Bounds on BeLiHe⁷⁺ (line, R = 0.5 bohr) carried over from other molecules

Two electrons move in the continuum around fixed nuclei: Be, He and Li lie on a line in that order, with spacing R, where R = 0.5. In atomic units Ĥ = h₁ + h₂ + 1/r₁₂, with h = −∇²/2 − 4/r_Be − 2/r_He − 3/r_Li. Energies omit the nuclear repulsion, 6/0.5 + 8/0.5 + 12/1 = 40. The point group is C∞v, of whose rotations about the z axis only multiples of 45° are used to sort the states. How well do certified results for other charges and sizes bound the energy E of its lowest singlet and triplet, with no new integral?

Bounds are rounded outwards (lower ones down, upper ones up), with L/κ and its weighted sum rounded down and the cost of missing charge up. Percentages come from the printed numbers.

Let another molecule have the certified lower bound L, and fit on some of these centres when enlarged κ times. Scaling gives κT − ΣZ/r + 1/r₁₂ ≥ L/κ with its charges Z, where T is the kinetic energy. From a library of solved molecules of comparable charge and size, a linear program picks some, with weights w that use no more repulsion than Ĥ has (Σw ≤ 1), and leave a share t = 1 − Σwκ ≥ 0 of T. If charges totalling z are missing once w is rounded down, they and tT are bounded like a hydrogenic atom, which costs z²/t for singlets and 5z²/(8t) for triplets. Then E is at least Σ wL/κ less that cost. Each row names a molecule, its charges and the centres that it is put on, and κ is the first two centres' distance here over that in the molecule (rounded up if irrational).

singlets of diatomics | L | κ | Z at Be | Z at He | Z at Li | L/κ | w
LiHe³⁺ (3, 2) on He, Be | −11.675 | 0.5/1 = 0.5 | 2 | 3 | 0 | −23.350 | 4/15
BeLi⁵⁺ (4, 3) on He, Be | −26.769 | 0.5/0.5 = 1 | 3 | 4 | 0 | −26.769 | 2/15
BeLi⁵⁺ (4, 3) on He, Li | −26.769 | 0.5/0.5 = 1 | 0 | 4 | 3 | −26.769 | 1/15
CBe⁸⁺ (6, 4) on He, Be | −54.199 | 0.5/0.4 = 1.25 | 4 | 6 | 0 | −43.360 | 1/15
C₂¹⁰⁺ (6, 6) on Be, Li | −50.861 | 1/0.8 = 1.25 | 6 | 0 | 6 | −40.689 | 7/15
weighted sum |  | 1 | 4 | 2 | 3 | −33.4594 | 1

No charge is missing, so E ≥ −33.4594.

singlets of up to three centres | L | κ | Z at Be | Z at He | Z at Li | L/κ | w
LiHe₂⁵⁺ (3, 2, 2) on Be, He, Li | −18.730 | 0.5/0.6 = 5/6 | 3 | 2 | 2 | −22.476 | 0.426
BeLiH⁶⁺ (4, 1, 3) on Be, He, Li | −22.625 | 0.5/0.6 = 5/6 | 4 | 1 | 3 | −27.150 | 0.213
Be₂Li⁹⁺ (4, 3, 4) on Be, He, Li | −39.295 | 0.5/0.5 = 1 | 4 | 3 | 4 | −39.295 | 0.254
OC¹²⁺ (8, 6) on Be, Li | −84.816 | 1/0.5 = 2 | 8 | 0 | 6 | −42.408 | 0.081
ON¹³⁺ (8, 7) on Be, He | −123.252 | 0.5/0.25 = 2 | 8 | 7 | 0 | −61.626 | 0.024
weighted sum |  | 0.9965 | 3.986 | 1.995 | 2.993 | −30.2528 | 0.998

With z = 0.014 + 0.005 + 0.007 and t = 0.0035, E ≥ −30.2528 − 0.1932 = −30.4460. From above, the library's best singlet trial function for this shape, that of LiHe₂⁵⁺ (3, 2, 2) on Be, He, Li, with κ = 5/6, has T ≤ 8.695, 1/r₁₂ ≤ 1.643 and Σ1/r ≥ 4.792 at Be, 4.673 at He and 2.670 at Li, so E ≤ 8.695/(5/6)² + (1.643 − 4·4.792 − 2·4.673 − 3·2.670)/(5/6) ≤ −29.336.

triplets of diatomics | L | κ | Z at Be | Z at He | Z at Li | L/κ | w
LiHe³⁺ (3, 2) on He, Be | −9.863 | 0.5/1 = 0.5 | 2 | 3 | 0 | −19.726 | 4/15
BeLi⁵⁺ (4, 3) on He, Be | −21.013 | 0.5/0.5 = 1 | 3 | 4 | 0 | −21.013 | 2/15
BeLi⁵⁺ (4, 3) on He, Li | −21.013 | 0.5/0.5 = 1 | 0 | 4 | 3 | −21.013 | 1/15
CBe⁸⁺ (6, 4) on He, Be | −43.030 | 0.5/0.4 = 1.25 | 4 | 6 | 0 | −34.424 | 1/15
C₂¹⁰⁺ (6, 6) on Be, Li | −49.728 | 1/0.8 = 1.25 | 6 | 0 | 6 | −39.783 | 7/15
weighted sum |  | 1 | 4 | 2 | 3 | −30.3232 | 1

No charge is missing, so E ≥ −30.3232.

triplets of up to three centres | L | κ | Z at Be | Z at He | Z at Li | L/κ | w
LiHe₂⁵⁺ (3, 2, 2) on Be, He, Li | −16.356 | 0.5/0.6 = 5/6 | 3 | 2 | 2 | −19.628 | 5/11
Be₂Li⁹⁺ (4, 3, 4) on Be, He, Li | −36.181 | 0.5/0.5 = 1 | 4 | 3 | 4 | −36.181 | 7/33
Be₃¹⁰⁺ (4, 4, 4) on Be, He, Li | −46.184 | 0.5/0.4 = 1.25 | 4 | 4 | 4 | −36.948 | 2/33
BLiH⁷⁺ (5, 1, 3) on Be, He, Li | −27.940 | 0.5/0.5 = 1 | 5 | 1 | 3 | −27.940 | 7/33
OC¹²⁺ (8, 6) on Be, Li | −74.797 | 1/0.5 = 2 | 8 | 0 | 6 | −37.399 | 2/33
weighted sum |  | 1 | 4 | 2 | 3 | −27.0292 | 1

No charge is missing, so E ≥ −27.0292. From above, the library's best triplet trial function for this shape, that of LiHe₂⁵⁺ (3, 2, 2) on Be, He, Li, with κ = 5/6, has T ≤ 10.129, 1/r₁₂ ≤ 1.013 and Σ1/r ≥ 4.311 at Be, 3.964 at He and 3.315 at Li, so E ≤ 10.129/(5/6)² + (1.013 − 4·4.311 − 2·3.964 − 3·3.315)/(5/6) ≤ −26.339.

Solving this system directly shows the losses. In brackets is each bound's distance from the direct upper bound, relative to the ionization energy (the ion's ground energy, from a separate trial function, less this level's upper bound: −15.831 + 29.511 = 13.680 for ¹Σ⁺, −15.831 + 26.531 = 10.700 for ³Σ⁺):

spin | direct enclosure | direct, without electron repulsion | carried lower bounds | carried upper bound
singlet | [−29.511247, −29.511116] | −31.672 (16%) | −33.4594 (29%), −30.4460 (6.8%) | −29.336 (1.3%)
triplet | [−26.5313433, −26.5312435] | −27.750 (11%) | −30.3232 (35%), −27.0292 (4.7%) | −26.339 (1.8%)

The carried bounds alone put the triplet at least 2.3068 above the singlet.